Squares of differential operators for a quartic dispersion

(a) On the line, with p = −i d/dx, let H = p⁴ + px²p + (1/2)x⁴ + 2x². Enclose E₀, the infimum of ⟨H⟩.
(b) As in (a), with H = p⁴ + px²p + 3x⁴ + 2x².
(c) As in (a), with H = p⁴ + px²p + 4x⁴ + 2x².

Bounds are rounded outwards (lower ones down, upper ones up). Gaps and percentages come from the rounded numbers as printed.

(a) H is real, so take ψ real. Products are reduced by parts: ∫fψψ′ = −½∫f′ψ², ∫fψ′ψ″ = −½∫f′ψ′² and ∫fψψ″ = ∫(½f″ψ² − fψ′²).

The squares
  ‖ψ″ − (1/2)x²ψ + (5/6)ψ‖² = ⟨p⁴ + px²p − (5/3)p² + (1/4)x⁴ − (5/6)x² − 11/36⟩
  (1/4)‖x²ψ − (1/3)ψ‖² = ⟨(1/4)x⁴ − (1/6)x² + 1/36⟩
  (5/3)‖ψ′ + (13/10)xψ‖² = ⟨(5/3)p² + (169/60)x² − 13/6⟩
  (11/60)‖xψ‖² = ⟨(11/60)x²⟩
add up to ⟨H − 22/9⟩, so E₀ ≥ 22/9 > 2.444.

The state e^(−x²/2) has ⟨p⁴⟩ = 3/4, ⟨px²p⟩ = 3/4, ⟨x⁴⟩ = 3/4 and ⟨x²⟩ = 1/2, so E₀ ≤ 3/4 + 3/4 + 3/8 + 1 = 23/8 = 2.875.

So 2.444 ≤ E₀ ≤ 2.875, a gap of 18% of the height above the least value of H's Weyl symbol (2.36). Numerically (uncertified) E₀ ≈ 2.8620. On the same scale the lower bound misses it by 18%, and the upper by 0.55%.

(b) The squares
  ‖ψ″ − (1/2)x²ψ + ψ‖² = ⟨p⁴ + px²p − 2p² + (1/4)x⁴ − x²⟩
  (11/4)‖x²ψ − (10/33)ψ‖² = ⟨(11/4)x⁴ − (5/3)x² + 25/99⟩
  2‖ψ′ + (3/2)xψ‖² = ⟨2p² + (9/2)x² − 3⟩
  (1/6)‖xψ‖² = ⟨(1/6)x²⟩
add up to ⟨H − 272/99⟩, so E₀ ≥ 272/99 > 2.747.

Mixing xψ′ into the squares does better:
  ‖ψ″ + (69/40)x²ψ + (21/10)xψ′ + (47/40)ψ‖² = ⟨p⁴ + (24/25)px²p − (89/20)p² + (4761/1600)x⁴ − (5451/800)x² + 3781/1600⟩
  (39/1600)‖x²ψ + (44/39)xψ′ − (43/39)ψ‖² = ⟨(121/3900)px²p + (39/1600)x⁴ − (109/800)x² + 1247/20800⟩
  (7/780)‖xψ′ + (10/7)ψ‖² = ⟨(7/780)px²p + 1/182⟩
  (89/20)‖ψ′ + (126/89)xψ‖² = ⟨(89/20)p² + (3969/445)x² − 63/10⟩
  (11/356)‖xψ‖² = ⟨(11/356)x²⟩
These add up to ⟨H − 271/70⟩, so E₀ ≥ 271/70 > 3.871.

The state e^(−3x²/4) has ⟨p⁴⟩ = 27/16, ⟨px²p⟩ = 3/4, ⟨x⁴⟩ = 1/3 and ⟨x²⟩ = 1/3, so E₀ ≤ 27/16 + 3/4 + 1 + 2/3 = 197/48 < 4.105.

The state (1 − x²/6)e^(−x²/2) has ⟨p⁴⟩ = 235/164, ⟨px²p⟩ = 131/164, ⟨x⁴⟩ = 59/164 and ⟨x²⟩ = 29/82, so E₀ ≤ 235/164 + 131/164 + 177/164 + 29/41 = 659/164 < 4.019.

So 3.871 ≤ E₀ ≤ 4.019, a gap of 4.2% of the height above the least value of H's Weyl symbol (3.50). Numerically (uncertified) E₀ ≈ 4.0032. On the same scale the lower bounds 2.747 and 3.871 miss it by 36% and 3.8%, and the upper bounds 4.105 and 4.019 by 2.9% and 0.45%.

(c) The squares
  ‖ψ″ − (1/2)x²ψ + ψ‖² = ⟨p⁴ + px²p − 2p² + (1/4)x⁴ − x²⟩
  (15/4)‖x²ψ − (2/9)ψ‖² = ⟨(15/4)x⁴ − (5/3)x² + 5/27⟩
  2‖ψ′ + (3/2)xψ‖² = ⟨2p² + (9/2)x² − 3⟩
  (1/6)‖xψ‖² = ⟨(1/6)x²⟩
add up to ⟨H − 76/27⟩, so E₀ ≥ 76/27 > 2.814.

Mixing xψ′ into the squares does better:
  ‖ψ″ + 2x²ψ + (67/30)xψ′ + (6/5)ψ‖² = ⟨p⁴ + (889/900)px²p − (139/30)p² + 4x⁴ − (43/5)x² + 69/25⟩
  (11/900)‖xψ′ + (18/11)ψ‖² = ⟨(11/900)px²p + 7/550⟩
  (139/30)‖ψ′ + (210/139)xψ‖² = ⟨(139/30)p² + (1470/139)x² − 7⟩
  (17/695)‖xψ‖² = ⟨(17/695)x²⟩
These add up to ⟨H − 93/22⟩, so E₀ ≥ 93/22 > 4.227.

The state e^(−3x²/4) has ⟨p⁴⟩ = 27/16, ⟨px²p⟩ = 3/4, ⟨x⁴⟩ = 1/3 and ⟨x²⟩ = 1/3, so E₀ ≤ 27/16 + 3/4 + 4/3 + 2/3 = 71/16 < 4.438.

The state (1 − x²/6)e^(−x²/2) has ⟨p⁴⟩ = 235/164, ⟨px²p⟩ = 131/164, ⟨x⁴⟩ = 59/164 and ⟨x²⟩ = 29/82, so E₀ ≤ 235/164 + 131/164 + 59/41 + 29/41 = 359/82 < 4.379.

So 4.227 ≤ E₀ ≤ 4.379, a gap of 4.0% of the height above the least value of H's Weyl symbol (3.83). Numerically (uncertified) E₀ ≈ 4.3348. On the same scale the lower bounds 2.814 and 4.227 miss it by 40% and 2.8%, and the upper bounds 4.438 and 4.379 by 2.7% and 1.2%.